Local energies of the spin-1 XXZ chain with single-ion anisotropy and a field along z

Each site n ∈ ℤ has a spin Sₙ of length 1 (ħ = 1), and

H = Σₙ [−(SˣₙSˣₙ₊₁ + SʸₙSʸₙ₊₁) + 0.5 SᶻₙSᶻₙ₊₁ + 0.25 (Sᶻₙ)² − 2 Sᶻₙ].

Bound the ground-state energy per site, e, by Barta's inequality with Jastrow functions.

Bounds are rounded outwards (lower ones down, upper ones and ⟨H⟩ up), but values after ≈ are rounded to the nearest. Gaps come from the printed bounds.

No off-diagonal element in the z basis is positive. The ground state is then nonnegative, so for any ψ > 0, e is an average of the local energy Hψ/ψ per site over configurations, and at least its minimum. For spins of length s and z component m, put ψ = φ Π √binomial(2s, s + m). A step from m to m ± 1 then contributes s ∓ m in place of a square root. In patterns, +, 0 and − are m = 1, 0 and −1.

For φ = 1 the local energy is −1.25 on the repeated pattern +, −1 on 0, 2.75 on −, −1.875 on +0, −2.25 on +−, −23/12 on ++− and −2.0625 on +0+−, and a search of all patterns finds nothing lower than −2.25.

For φ = Πₙ u^((Sᶻₙ)²), lowering Sᶻₙ and raising Sᶻₙ₊₁ multiplies φ by u^(−2Sᶻₙ + 2Sᶻₙ₊₁ + 2) (with the values before the move).

pattern | local energy | at u = 5/4
+ | −1.25 | −1.2500
0 | −u² | −1.5625
− | 2.75 | 2.7500
+0 | −1.875 | −1.8750
+− | −0.25 − 2u⁻² | −1.5300
+00 | −1.25 − (1/3)u² | −1.7708
+000 | −0.9375 − 0.5u² | −1.7188

Each piece of the local energy depends on at most two consecutive spins, so a configuration is a path through overlapping words, and the lowest is a cycle. The table shows a few, including the lowest from a search of them all, the pattern +0, so e ≥ −1.875. In units of 1/400, the pieces that depend on a word's last spin and on none later add up to −500 on ++, −400 on +0, 188 on +−, −1100 on 0+, −625 on 00, 500 on 0−, −1412 on −+, −400 on −0, 1100 on −−. With V equal to 0 on +, −350 on 0, −662 on −, adding V(word without its first spin) − V(word without its last) brings each to −750 or more.

For φ = Πₙ u^(SᶻₙSᶻₙ₊₁), lowering Sᶻₙ and raising Sᶻₙ₊₁ multiplies φ by u^(−Sᶻₙ₋₁ + Sᶻₙ − Sᶻₙ₊₁ + Sᶻₙ₊₂ − 1).

pattern | local energy | at u = 4/5
+ | −1.25 | −1.2500
0 | −u⁻¹ | −1.2500
− | 2.75 | 2.7500
+0 | −0.875 − u | −1.6750
++0 | −5/3 | −1.6667
++− | −7/12 − (4/3)u | −1.6500
++00 | −0.75 − 0.75u⁻¹ | −1.6875

With words of four spins, the search finds no cycle below the pattern ++00, so e ≥ −1.6875.

For φ = Πₙ u^((Sᶻₙ)²) v^(SᶻₙSᶻₙ₊₁) w^(SᶻₙSᶻₙ₊₂), lowering Sᶻₙ and raising Sᶻₙ₊₁ multiplies φ by u^(−2Sᶻₙ + 2Sᶻₙ₊₁ + 2) v^(−Sᶻₙ₋₁ + Sᶻₙ − Sᶻₙ₊₁ + Sᶻₙ₊₂ − 1) w^(−Sᶻₙ₋₂ + Sᶻₙ₋₁ − Sᶻₙ₊₂ + Sᶻₙ₊₃).

pattern | local energy | at u = 13/15, v = 13/19, w = 14/15
+ | −1.25 | −1.2500
0 | −u²v⁻¹ | −1.0978
− | 2.75 | 2.7500
+0 | −0.875 − vw⁻² | −1.6604
+++− | −0.75 − u⁻²v | −1.6609
++00 | −0.75 − 0.5v⁻¹w² − 0.25u²v⁻¹ | −1.6610
++00++− | −19/28 − (4/7)u⁻²vw − (2/7)v⁻¹w³ − (1/7)u²v⁻¹ | −1.6607

With words of six spins, the search finds no cycle below the pattern ++00, so e ≥ −3239/1950 ≈ −1.6610.

A matrix-product state of bond dimension 32 gives e ≤ −1.604. Each row below optimizes one factor for every product of z components of its type, but for the conserved total, whose factor affects only ⟨H⟩ and is tuned for that. The factors printed above were simplified, so a row of the same type can do better. A gap is the distance to −1.604 as a fraction of that bound's depth below the infinite-temperature energy of 1/6.

products | factors | e ≥ | gap | some lowest patterns | ⟨H⟩ in ψ | time without ⟨H⟩
one site | 1 | −1.875 | 15% | +0, +− | −1.480 | 0.01 s
pairs, distance ≤ 1 | 2 | −1.678 | 4.2% | +0, ++−, ++00 | −1.539 | 0.01 s
pairs, distance ≤ 2 | 3 | −1.661 | 3.2% | +0, +++−, ++00 | −1.567 | 0.01 s
pairs, distance ≤ 3 | 4 | −1.636 | 1.8% | ++0+0, +++000, ++0+0+0 | −1.583 | 0.08 s
pairs, distance ≤ 4 | 5 | −1.631 | 1.5% | +++000, ++00+0 | not computed | 0.6 s
degree ≤ 4, distance ≤ 2 | 13 | −1.661 | 3.2% | +0, +++−, ++00 | −1.553 | 0.1 s
degree ≤ 4, distance ≤ 3 | 26 | −1.632 | 1.6% | +++000, ++0+0+0, ++0+0+0++− | −1.581 | 0.5 s

So local energies and that state give −1.631 ≤ e ≤ −1.604. The lower bound comes from the optimized factors of the row “pairs, distance ≤ 4”, by a separate certificate that is not printed. For comparison, locally translation-invariant density matrices on five spins give e ≥ −1.632 (0.3 s).